One electron on the bare nuclei of C₂H₅FO₂ (SMILES COC(O)F)

The 10 nuclei of C₂H₅FO₂ are fixed by this idealized Z-matrix, in bohr and degrees:
C1
O2 C1 2.7
C3 O2 2.65 C1 111
O4 C3 2.65 O2 112 C1 −70
F5 C3 2.55 O2 107 C1 175
H6 C1 2.05 O2 108 C3 180
H7 C1 2.05 O2 111 C3 −60
H8 C1 2.05 O2 111 C3 60
H9 C3 2.05 O2 113 C1 55
H10 O4 1.85 C3 101 O2 −95
One nonrelativistic electron in ℝ³ has H = −½Δ − Σ Zᵢ/rᵢ in atomic units. We enclose the deepest levels of this ion, C₂H₅FO₂⁴¹⁺.

Bounds are rounded outwards (lower ones down, upper ones up). Percentages come from the printed numbers.

Near a nucleus Z, the other 9 attract by Φ + U₁ + U₂ + …, where the multipole Uₗ has the angular mean square (Mₗrˡ)²/(2l+1), so M₁ is the field. Its 1s level should be near e = −Z²/2 − Φ. Distances are shown rounded, but all sums use them unrounded.
C1: Φ = 8/2.7 + 6/4.41 + 8/5.42 + 9/6.60 + 3×1/2.05 + 1/4.90 + 1/6.70 ≈ 8.979, so e ≈ −26.979. The fields, 1.1 from O2, 0.31 from C3, 0.27 from O4, 0.24 from H6 and 5 more, combine to M₁ = 1.58; M₂ = 0.379 and M₃ = 0.250.
O2: Φ = 6/2.7 + 6/2.65 + 8/4.39 + 9/4.18 + 1/3.86 + 3×1/3.93 + 1/5.11 ≈ 9.678, so e ≈ −41.678. The fields, 0.85 from C3, 0.82 from C1, 0.51 from F5, 0.41 from O4 and 5 more, combine to M₁ = 1.54; M₂ = 0.513 and M₃ = 0.207.
C3: Φ = 6/4.41 + 2×8/2.65 + 9/2.55 + 1/6.16 + 2×1/4.93 + 1/2.05 + 1/3.51 ≈ 12.269, so e ≈ −30.269. The fields, 1.4 from F5, 1.1 from O2, 1.1 from O4, 0.31 from C1 and 5 more, combine to M₁ = 1.11; M₂ = 0.383 and M₃ = 0.449.
O4: Φ = 6/5.42 + 8/4.39 + 6/2.65 + 9/4.14 + 1/7.22 + 1/6.24 + 1/4.86 + 1/3.87 + 1/1.85 ≈ 8.671, so e ≈ −40.671. The fields, 0.85 from C3, 0.53 from F5, 0.41 from O2, 0.29 from H10 and 5 more, combine to M₁ = 1.84; M₂ = 0.401 and M₃ = 0.171.
F5: Φ = 6/6.60 + 8/4.18 + 6/2.55 + 8/4.14 + 1/8.04 + 1/7.20 + 1/7.29 + 1/3.76 + 1/3.81 ≈ 8.038, so e ≈ −48.538. The fields, 0.92 from C3, 0.47 from O4, 0.46 from O2, 0.14 from C1 and 5 more, combine to M₁ = 1.95; M₂ = 0.498 and M₃ = 0.149.

Cutting space into disjoint balls and their exterior, with Neumann conditions, lowers every level. For a nucleus alone in a ball of radius d, the slopes of hydrogen's regular s and p solutions at Zd give floors, in units of Z²: F (d = 1.1) has its first two levels above −0.501×81 and −0.142×81; O (d = 0.7) has its first two levels above −0.503×64 and −0.181×64; C (d = 0.8) has its first two levels above −0.509×36 and −0.193×36; H (d = 0.5) has no level under −3.056. In C3's ball the others attract by at most Σ Z/(distance − 0.8) ≈ 6/3.61 + 2×8/1.85 + 9/1.75 + 1/5.36 + 2×1/4.13 + 1/1.25 + 1/2.71, which rounds up to 17.3. The exterior's potential is harmonic, so it is lowest on some ball's surface. For each ball, here are that attraction, the floors under its first two levels, and the floor under the potential on its surface.
ball | others | first | second | surface
C1 | 12.0 | −30.4 | −19.0 | −19.5
O2 | 12.3 | −44.5 | −23.9 | −23.8
C3 | 17.3 | −35.7 | −24.3 | −24.8
O4 | 10.9 | −43.1 | −22.5 | −22.4
F5 | 11.7 | −52.3 | −23.3 | −19.9
H10 (the worst H) | 14.0 | −17.1 | – | −16.0
So at most 5 levels lie under ρ = −24.8, set by C3's surface, and the ground energy is at least −52.3, against −882 for the united atom.

With that count, Temple's lower bound lies about σ²/(−24.8 − e) under the energy of a trial function with variance σ². A plain 1s has σ² ≈ M₁²/Z² + 9M₂²/2Z⁴ + 45M₃²/Z⁶. The factor 1 + Σ Uₗ(1/(lZ²) + r/((l+1)Z)), over l ≤ L, cancels those multipoles and gains about 9M₁²/4Z⁴ + 15M₂²/2Z⁶ + 525M₃²/8Z⁸.
C1: σ² ≈ 1.58²/36 + 0.379²/288 + 0.250²/1037 ≈ 0.070, and with every remainder bounded it is at most 0.071, costing 0.071/2.18 = 0.033. Polarizing gains 0.0043 + 2.3×10⁻⁵ + 2.4×10⁻⁶, and leaves σ² ≤ 0.0012, 0.00029, 0.00020 for L = 1, 2, 3.
O2: σ² ≈ 1.54²/64 + 0.513²/910 + 0.207²/5825 ≈ 0.037, and with every remainder bounded it is at most 0.038, costing 0.038/16.9 = 0.0022. Polarizing gains 0.0013 + 7.5×10⁻⁶ + 1.7×10⁻⁷, and leaves σ² ≤ 0.00033, 2.3×10⁻⁵, 1.4×10⁻⁵ for L = 1, 2, 3.
C3: σ² ≈ 1.11²/36 + 0.383²/288 + 0.449²/1037 ≈ 0.035, and with every remainder bounded it is at most 0.036, costing 0.036/5.47 = 0.0066. Polarizing gains 0.0021 + 2.4×10⁻⁵ + 7.9×10⁻⁶, and leaves σ² ≤ 0.00069, 0.00032, 7.1×10⁻⁵ for L = 1, 2, 3.
O4: σ² ≈ 1.84²/64 + 0.401²/910 + 0.171²/5825 ≈ 0.053, and with every remainder bounded it is at most 0.054, costing 0.054/15.9 = 0.0034. Polarizing gains 0.0019 + 4.6×10⁻⁶ + 1.1×10⁻⁷, and leaves σ² ≤ 0.00029, 3.5×10⁻⁵, 2.8×10⁻⁵ for L = 1, 2, 3.
F5: σ² ≈ 1.95²/81 + 0.498²/1458 + 0.149²/11810 ≈ 0.047, and with every remainder bounded it is at most 0.047, costing 0.047/23.7 = 0.0020. Polarizing gains 0.0013 + 3.5×10⁻⁶ + 3.4×10⁻⁸, and leaves σ² ≤ 0.00025, 1.6×10⁻⁵, 1.3×10⁻⁵ for L = 1, 2, 3.

Lehmann's method treats the 5 functions together: if (H−λ)(H−ρ) is negative on the span of m of them, m levels lie between λ and ρ. Terms between sites are bounded by Cauchy–Schwarz. This and Ritz's upper bounds take 0.5 s of interval arithmetic. The table has each level's enclosure without polarization, its widths before rounding as L grows, and the best enclosure.
level | near | L=0 | widths at L=1, 2, 3 | best | width/Φ
1 | F5 | [−48.5405, −48.5384] | 1×10⁻⁵, 6×10⁻⁷, 5×10⁻⁷ | [−48.5397950, −48.5397944] | 7×10⁻⁶%
2 | O2 | [−41.6799, −41.6776] | 2×10⁻⁵, 1×10⁻⁶, 7×10⁻⁷ | [−41.6789249, −41.6789242] | 7×10⁻⁶%
3 | O4 | [−40.6743, −40.6708] | 2×10⁻⁵, 2×10⁻⁶, 2×10⁻⁶ | [−40.672751, −40.672749] | 2×10⁻⁵%
4 | C3 | [−30.2755, −30.2690] | 0.0001, 6×10⁻⁵, 1×10⁻⁵ | [−30.27123, −30.27121] | 0.0002%
5 | C1 | [−27.012, −26.979] | 0.0005, 0.0001, 8×10⁻⁵ | [−26.98366, −26.98356] | 0.001%

The O levels spread over at least 1.00, from O2 up to O4. The C levels spread over at least 3.28, from C3 up to C1. To more digits C1's e is in [−26.9791828, −26.9791827], so level 5 lies between 0.00437 and 0.00448 below it. The balls' −52.3 was 7.7% too low.